Certifying the spin gap of a 10-site piece of the triangular lattice in the extended Hubbard model

The sites, with one orbital each, lie on a triangular grid:

               1
 2   3   4   5   6   7
   8       9  10

The 14 nearest-neighbour bonds are 2–3–4–5–6–7, 9–10, 1–5, 1–6, 2–8, 3–8, 4–9, 5–9, 5–10 and 6–10. The Hamiltonian is H = −t Σ hᵢⱼ + U Σ nᵢ↑nᵢ↓ + V Σ (nᵢ − 1)(nⱼ − 1), where hᵢⱼ = Σσ (c†ᵢσ cⱼσ + h.c.) hops along a bond. Here t = −1, U = 2 and V = 1 on the bonds, so energies are in units of |t|.

For six electrons in this finite lattice model, E(S) is the lowest energy with total spin S. Which spin lies lowest, and by how much?

Bounds are rounded outwards (lower ones down, upper ones up). Gaps and ratios come from the rounded numbers.

The one-electron levels are −2.019, −1.786, −1.376, −1, −0.839, 0.129, 0.216, 1.209, 2.152 and 3.313, so six free electrons close a shell below a gap of 0.376. Site by site, the frontier orbitals are (0.47, −0.16, 0.39, −0.21, −0.55, −0.09, 0.07, −0.16, 0.45, 0.14) at −1.376 and (0, 0.71, 0, 0, 0, 0, 0, −0.71, 0, 0) at −1.

S | multiplets | free electrons | E(S) ≤ (numerical eigenvector)
0 | 4,950 | −10.36 | −8.856
1 | 6,930 | −9.99 | −8.755
2 | 2,310 | −9.04 | −8.043
3 | 210 | −6.89 | −5.909

The trial states suggest Δ = E(1) − E(0) ≈ 0.101, but a positive lower bound on Δ needs a lower bound on E(1) above −8.856. We minimize ⟨H⟩ over moments for which ⟨A†B⟩ is a positive semidefinite matrix, and verify the dual solution in interval arithmetic. The sector enters as ⟨A†Z⟩ = 0 for Z = Σnᵢ − 6 and the total Sᶻ − S and S⁺, which annihilate a multiplet's top state. Moments are averaged over the symmetry (2↔8). Rung 0 draws A and B from 1, cᵢσ, nᵢ, nᵢ↑nᵢ↓, cᵢ↑cᵢ↓ and the spins Sᵢ, and each later rung adds a family, all together with adjoints, spin-rotated images and i ↔ j.

rung | added | moments | seconds | E(0) ≥ | E(1) ≥ | Δ ≥ | Δ ≤
0 | – | 276 and 505 | 0.3 | −10.608 | −10.442 | −1.586 | 1.853
1 | nᵢ↓cᵢ↑ on the 10 sites | 386 and 725 | 0.4 | −10.566 | −10.381 | −1.525 | 1.811
2 | c†ᵢσ cⱼσ′ and cᵢσ cⱼσ′ on the 14 bonds | 1052 and 2495 | 7.7 | −9.146 | −8.972 | −0.116 | 0.391
3 | Sᶻᵢcⱼ↑ + S⁻ᵢcⱼ↓ on the 14 bonds | 1573 and 3564 | 18 | −9.125 | −8.955 | −0.099 | 0.370

No rung proves Δ > 0: the last leaves 0.200 between the bounds on E(1), which is 2.0 times the expected gap. The differences of each rung's two lower bounds, 0.185, 0.174 and 0.170 from rung 1 on, are only estimates. At rung 1, a rotation-invariant mixture with only ⟨S²⟩ ≥ 2 has 386 moments and gives E(1) ≥ −10.566, a loss of 0.185. Keeping Sᶻ = 1 but dropping the condition on S⁺ gives −10.381, with no loss at these digits.

Some uncertified moments at rung 3, beside the symmetry-averaged trial states', are:

moment | S = 0, optimum | S = 0, trial | S = 1, optimum | S = 1, trial
⟨Sᶻ₁⟩ | 0.000 | 0.000 | 0.071 | 0.073
⟨Sᶻ₂⟩ | 0.000 | 0.000 | 0.251 | 0.273
⟨Sᶻ₃⟩ | 0.000 | 0.000 | 0.132 | 0.146
⟨Sᶻ₄⟩ | 0.000 | 0.000 | −0.003 | −0.019
⟨Sᶻ₅⟩ | 0.000 | 0.000 | 0.135 | 0.152
⟨Sᶻ₆⟩ | 0.000 | 0.000 | 0.036 | 0.028
⟨Sᶻ₇⟩ | 0.000 | 0.000 | 0.015 | 0.008
⟨Sᶻ₉⟩ | 0.000 | 0.000 | 0.073 | 0.042
⟨h₁₅⟩ | −0.815 | −1.016 | −0.633 | −0.604
⟨h₁₆⟩ | −0.570 | −0.607 | −0.527 | −0.539
⟨h₂₃⟩ | −0.799 | −0.975 | −0.500 | −0.462
⟨h₂₈⟩ | 0.019 | 0.400 | −0.735 | −0.840
⟨h₃₄⟩ | −1.147 | −1.157 | −1.088 | −1.130
⟨h₄₅⟩ | −0.833 | −0.729 | −0.945 | −0.944
⟨h₄₉⟩ | −0.403 | −0.190 | −0.501 | −0.506
⟨h₅₆⟩ | −0.679 | −0.476 | −0.806 | −0.806
electrons per orbital at −1.786 | 1.943 | 1.921 | 1.893 | 1.909
electrons per orbital at −1.376 | 1.462 | 1.777 | 1.050 | 1.001
electrons per orbital at −1.000 | 0.316 | 0.007 | 0.918 | 1.000
electrons per orbital at −0.839 | 0.241 | 0.301 | 0.170 | 0.105

For other values of V the first rungs give these lower bounds on Δ.

V | E(0) ≤ | E(1) ≤ | difference | rung 1 | rung 2
0 | −8.779 | −8.782 | −0.003 | −0.411 | −0.206
0.25 | −8.636 | −8.651 | −0.015 | −0.687 | −0.220
0.5 | −8.565 | −8.597 | −0.032 | −0.987 | −0.240
2 | −11.410 | −10.886 | 0.524 | −2.124 | 0.307